Effective mass along ∇y from the ground state's density, in an orthorhombic lattice with space group P2₁2₁2

In the infinite continuum, H = −∇² + (∇²√ρ)/√ρ has ground state √ρ, where

ρ = 1 + 0.15 C₁ + 0.3 C₂ − 0.4 C₃ + 0.4 C₄
C₁ = cos z
C₂ = cos x sin z
C₃ = cos y sin z
C₄ = sin x sin y sin z

The coordinates are the phases of the reciprocal basis vectors, in which ∇² = ∂x² + 1.5∂y² + 0.5∂z². For small k along ∇y the lowest band is φ|k|². Bound φ = m/m*, which is also a mean-field condensate's superfluid fraction at this density.

Bounds are rounded outwards (lower ones down, upper ones up). Percentages come from the printed numbers.

For periodic u, the state √ρ exp(iκ(y + u)) has energy κ²J, where J = ⟨ρ|∇(y + u)|²⟩ is a mean over the cell. The best u is exact to order κ², so φ = min J/1.5. Subdividing the cell proves 0.27 ≤ ρ ≤ 1.73, so φ ≥ 0.27. By Cauchy–Schwarz, any conserved current also gives a lower bound. A uniform one gives φ ≥ 1/⟨1/ρ⟩ ≥ 0.88, and straight streamlines (Leggett) the mean of each line's harmonic mean, φ ≥ 0.93. At fixed y, ρ averages to 1, so no u(y) improves on φ ≤ 1.

Any u has a residual r = ∇·ρ∇(y + u), and correcting it would lower J by exactly ⟨r (−∇·ρ∇)⁻¹ r⟩. Replacing ρ there by its extremes puts the minimum between J − R/0.27 and J − R/1.73, where R = ⟨r (−∇²)⁻¹ r⟩. These 16 waves are needed, with −∇²f = tf:

wave | t | mean square
f₁ = sin y sin z | 2 | 1/4
f₂ = sin x cos y sin z | 3 | 1/8
f₃ = sin x | 1 | 1/2
f₄ = cos x sin y | 2.5 | 1/4
f₅ = sin x cos 2z | 3 | 1/4
f₆ = sin y sin 2z | 3.5 | 1/4
f₇ = sin x cos y sin 2z | 4.5 | 1/8
f₈ = cos x sin y cos 2z | 4.5 | 1/8
f₉ = sin 2x cos y | 5.5 | 1/4
f₁₀ = sin 2y | 6 | 1/2
f₁₁ = sin x cos 2y | 7 | 1/4
f₁₂ = sin 2x cos y cos 2z | 7.5 | 1/8
f₁₃ = sin 2y cos 2z | 8 | 1/4
f₁₄ = sin x cos 2y cos 2z | 9 | 1/8
f₁₅ = cos 2x sin 2y | 10 | 1/4
f₁₆ = cos 2x sin 2y cos 2z | 12 | 1/8

∇y·∇C₁ = 0, ∇y·∇C₂ = 0, ∇y·∇C₃ = −1.5 f₁ and ∇y·∇C₄ = 1.5 f₂. So u = 0 has r = 0.6 f₁ + 0.6 f₂ and R = 0.6²×(1/4)/2 + 0.6²×(1/8)/3 ≈ 0.06000, giving 0.851 ≤ φ ≤ 0.977, which gains nothing from below. Next vary u in f₁ and f₂.

−∇·(C₁∇f₁) = (5/4) f₆
−∇·(C₂∇f₁) = (3/4) f₄ − (5/4) f₈
−∇·(C₃∇f₁) = (3/4) f₁₀ − f₁₃
−∇·(C₄∇f₁) = −(1/4) f₅ − (3/4) f₁₁ + f₁₄
−∇·(C₁∇f₂) = (7/4) f₇
−∇·(C₂∇f₂) = (7/8) f₉ − (9/8) f₁₂
−∇·(C₃∇f₂) = (1/4) f₃ − (1/2) f₅ + f₁₁ − (5/4) f₁₄
−∇·(C₄∇f₂) = (3/8) f₁₀ − (1/2) f₁₃ − (5/8) f₁₅ + (3/4) f₁₆

With coefficients c₁ and c₂, J = 1.5 − 0.3 c₁ − 0.15 c₂ + 0.5 c₁² + 0.375 c₂². Near its minimum, u = 0.3 f₁ + 0.2 f₂ has J ≈ 1.44000 and
r = 0.02 f₃ − 0.0675 f₄ − 0.01 f₅ − 0.05625 f₆ − 0.0525 f₇ + 0.1125 f₈ − 0.0525 f₉ + 0.06 f₁₀ + 0.17 f₁₁ + 0.0675 f₁₂ − 0.08 f₁₃ − 0.22 f₁₄ + 0.05 f₁₅ − 0.06 f₁₆.
Then R ≈ 0.00382 (its largest parts being 27% from f₁₁, 18% from f₁₄ and 12% from f₄), so 0.9505 ≤ φ ≤ 0.9586. The best u has the symmetry of ∇y·∇ρ, and all such waves up to a cutoff give:

symmetrized waves in u | J/1.5 ≤ | φ ≥ | φ ≤ | width/(1 − φ) | time
7 with t ≤ 3 | 0.9596 | 0.9515 | 0.9583 | 16% | 2 ms
18 with t ≤ 6 | 0.9588 | 0.9531 | 0.9579 | 11% | 1 ms
43 with t ≤ 10.5 | 0.95713 | 0.95645 | 0.95703 | 1.3% | 16 ms
97 with t ≤ 18.5 | 0.95694 | 0.95680 | 0.95692 | 0.28% | 2 ms
216 with t ≤ 31.5 | 0.956890 | 0.956875 | 0.956888 | 0.030% | 17 ms
476 with t ≤ 54 | 0.95688432 | 0.95688352 | 0.95688420 | 0.0016% | 35 ms

So 1.04505853 ≤ m*/m ≤ 1.04505928. Second order in ρ − 1 gives 1 − 0.06000/1.5, which is provably too high, by about 7.2% of 1 − φ. Along ∇x, φ lies in [0.9768, 0.9769], so that direction is lighter. Along ∇z, φ lies in [0.9661, 0.9662], so that direction is lighter.

Changing the modulation gives:

ρ | second order | certified φ
1 + 0.075 C₁ + 0.15 C₂ − 0.2 C₃ + 0.2 C₄ | 0.9900 | [0.9898, 0.9899]
1 + 0.3 C₂ − 0.4 C₃ + 0.4 C₄ | 0.9600 | [0.9571, 0.9572]
1 + 0.15 C₁ − 0.4 C₃ + 0.4 C₄ | 0.9600 | [0.9578, 0.9579]
1 + 0.15 C₁ + 0.3 C₂ + 0.4 C₄ | 0.9900 | [0.9896, 0.9897]
1 + 0.15 C₁ + 0.3 C₂ − 0.4 C₃ | 0.9700 | [0.9683, 0.9684]